Heat-bath dynamics of sequences of 3 letters with forbidden neighbours

Each site of an infinite chain holds one of a, b, c. There may be no string bb, cb or cc. A configuration's weight has a factor 3 for each b. At rate 1 each site is redrawn given all the others. Bound the generator's gap Δ in equilibrium.

All bounds are rounded outwards (lower ones down, upper ones up). The percentage width comes from the printed bounds, as does the percentage after “at least”, which is rounded down.

Minus the generator is H = Σhᵢ, with projectors hᵢ = 1 − (conditional average over site i). In each context, with a dot for that site, the odds of a:b:c are
1:3:1 in a·a
1:3:0 in a·c
1:0:1 in b·a
Elsewhere its value is forced.
The moves connect all fillings of 2 or more sites, so only constants are invariant.

Path coupling gives Δ ≥ κ if a one-site difference between two copies always heals faster, by κ, than it spreads. The same update rule extends to forbidden configurations, so the copies may pass through those. The difference heals at rate 1, and spreads at the total variation by which it shifts a neighbour's law. When the site beyond is a, b, c, that is:
difference | left | right | worst total
a/b | 4/5, 1/2, 0 | 3/5, 0, 3/4 | 31/20
a/c | 1/5, 1/2, 0 | 4/5, 0, 3/4 | 13/10
b/c | 3/4, 0, 0 | 1/2, 0, 0 | 5/4
So κ = 1 − 31/20 = −11/20, which fails.

On 2 free sites (in parentheses) between fixed ones, the slowest blocks of H are
a(aa,ab,ac,ba,bc,ca)a: [[32,−12,−4,−12,0,−4], [−4,8,−4,0,0,0], [−4,−12,31,0,−15,0], [−4,0,0,18,−10,−4], [0,0,−5,−10,15,0], [−4,0,0,−12,0,16]]/20, characteristic polynomial x(x − 2)(200x⁴ − 800x³ + 1087x² − 574x + 96), eigenvalues 0, 0.315, 0.690, 1.31, 1.68, …
a(aa,ba,ca)b (and 1 more with this spectrum): [[4,−3,−1], [−1,2,−1], [−1,−3,4]]/5, eigenvalues 0, 1 (×2)
a(aa,ab,ba,ca)c: [[31,−15,−12,−4], [−5,5,0,0], [−4,0,8,−4], [−4,0,−12,16]]/20, characteristic polynomial x(x − 1)(5x² − 10x + 2), eigenvalues 0, (5 − √15)/5, 1, (5 + √15)/5
b(aa,ab,ac,ca)a: [[13,−6,−2,−5], [−2,4,−2,0], [−2,−6,8,0], [−5,0,0,5]]/10, characteristic polynomial x(x − 1)(5x² − 10x + 3), eigenvalues 0, (5 − √10)/5, 1, (5 + √10)/5
b(aa,ab,ca)c: [[5,−3,−2], [−1,1,0], [−2,0,2]]/4, characteristic polynomial x(8x² − 16x + 5), eigenvalues 0, (4 − √6)/4, (4 + √6)/4

A short certificate, checked exactly, is M = 0.23{h₁,h₂} + 0.49{h₂,h₃} + 0.28{h₃,h₄} + 0.45{h₁,h₃} + 0.55{h₂,h₄} + {h₁,h₄} + ΣᵢΣ_P aᵢ(P) Pᵢ ≥ 0, where h = ΣP, with one projector P for each context:
context | a₁, a₂, a₃, a₄ | 1 − Σa
a·a | 0.1, 0.33, 0.36, 0.12 | 0.09
a·c | 0.08, 0.3, 0.38, 0.15 | 0.09
b·a | 0.15, 0.43, 0.35, −0.02 | 0.09
The anticommutators have total weight 1 at each distance up to 3, as in H², and farther terms commute and have products ≥ 0. So the translates of M add up to at most H² − 0.09H, and Δ ≥ 0.09.

The transfer matrix on a, b, c is [[1,3,1], [1,0,1], [1,0,0]]. From x³ − x² − 4x − 3 = 0 its top eigenvalue is 2.806, with left vector (1, 1.069, 0.7373) and right (1, 0.4833, 0.3563). Unrounded, these give P(aa) = 0.200, P(ab) = 0.290, P(ac) = 0.0714, P(ba) = 0.214, P(bc) = 0.0763, P(ca) = 0.148, which add up to 1 before rounding.

Upper bounds. A test function Σₓe^(ikx)uₓ gives Δ ≤ f/S, its Dirichlet form over its variance, per site. Below, [w] is 1 where the string w occurs and 0 elsewhere. For u = [a] − [b] at k = π, f sums probability × rate × |change|² over one direction of each move that contributes: (b→a)a 0.214 × 1/5 × 4; (b→a)c 0.0763 × 1/4 × 4; a(c→a) 0.0714 × 1/5 × 1; a(c→b) 0.0714 × 3/5 × 1; b(c→a) 0.0763 × 1/2 × 1. S is the Fourier sum of the covariances at all distances, and both come from unrounded values. The best few distinct bounds from each length of string, with k the best multiple of π/2 or π/3 for each u:
u | mean | covariance at distance 0, 1, … | k | S | f | Δ ≤
[a] | 0.562 | 0.246, −0.116, 0.0410 | π | 0.5801 | 0.1143 | 0.198
[b] | 0.290 | 0.206, −0.0843, 0.0263 | π | 0.4350 | 0.1047 | 0.241
[a] − [b] | 0.272 | 0.779, −0.378, 0.138 | π | 1.89 | 0.343 | 0.182
[a] − [c] | 0.414 | 0.538, −0.190, 0.0495 | π | 1.015 | 0.3144 | 0.310
[ab] | 0.290 | 0.206, −0.0843, 0.0263 | π | 0.4350 | 0.1047 | 0.241
[ba] | 0.214 | 0.168, −0.0458, 0.0357 | π | 0.3798 | 0.1238 | 0.326
[aba] | 0.214 | 0.168, −0.0458, 0.0357 | π | 0.3798 | 0.1238 | 0.326
[bab] | 0.111 | 0.0984, −0.0122, 0.0299 | π | 0.2159 | 0.1178 | 0.546
Optimizing u on 2, 3, 4, 5, 6 sites (3, 7, 15, 32, 69 parameters, 0.09 s) gives Δ ≤ 0.177, 0.15520, 0.154785, 0.154734, 0.154724 at k = π.

Lower bounds. Let εₘ be the least nonzero level of m consecutive terms with the worst fixed boundary. Terms more than 1 apart commute, so their products are ≥ 0, and ‖h‖ ≤ 1. Squaring the block and adding its translates, as Knabe did, then gives Δ ≥ (mεₘ − 1)/(m − 1). Gosset and Mozgunov's weights j(m + 1 − j) on the terms give (ε₇ − 1/12) at m = 7. More flexibly, a semidefinite program makes Σᵢⱼhᵢhⱼ/(m − |i − j|) − γΣhᵢ/m + Y⊗1 − 1⊗Y ≥ 0 on the block, where Y acts on the excited states of m − 1 terms, within each class of strings that they connect. Over all translates Y cancels and only distant products are missing, so H² ≥ γH and Δ ≥ γ.
m | largest matrix | εₘ ≥ | that boundary | Knabe | Gosset–Mozgunov | unknowns in Y | γ | seconds
2 | 6 | 0.2254 | a…c | none | none | 5 | fails (≈ −0.23) | 0.02
3 | 13 | 0.1814 | b…c | none | none | 38 | 0.126 | 0.06
4 | 28 | 0.1829 | a…c | none | none | 210 | 0.1530 | 0.1
5 | 60 | 0.1735 | b…c | none | 0.0335 | 1041 | 0.15456 | 0.8
6 | 129 | 0.1679 | b…a | 0.00148 | 0.0630 | 4964 | 0.154692 | 23
7 | 277 | 0.1645 | b…a | 0.0252 | 0.0811 | – | not run | 0.1

What mattered at m = 5. Each version of that inequality is limited by a worst block state (uncertified), whose products at distance 0, 1, … add up to about the best γ, in units of its energy. With Y = 0 it has 7, 20, 24, 33, 16% of its energy on successive terms, whereas Y forces equal shares.
version | % of its energy in the leading contexts | products by distance | γ
Y = 0 | a·a: 56, a·c: 31, b·a: 13 | 1.0000, −1.1144, 0.1148, 0.0010, 0.0001 | 0.00145
no products beyond distance 1 | a·a: 61, a·c: 30, b·a: 9 | 1.000, −1.025 | none
full | a·a: 60, a·c: 30, b·a: 10 | 1.000, −0.946, 0.099, 0.001, 0.0001 | 0.15456

So 0.154692 ≤ Δ ≤ 0.154724, a width of 0.021% of the upper bound. The level ε₇ exceeds Δ by at least 6.3%.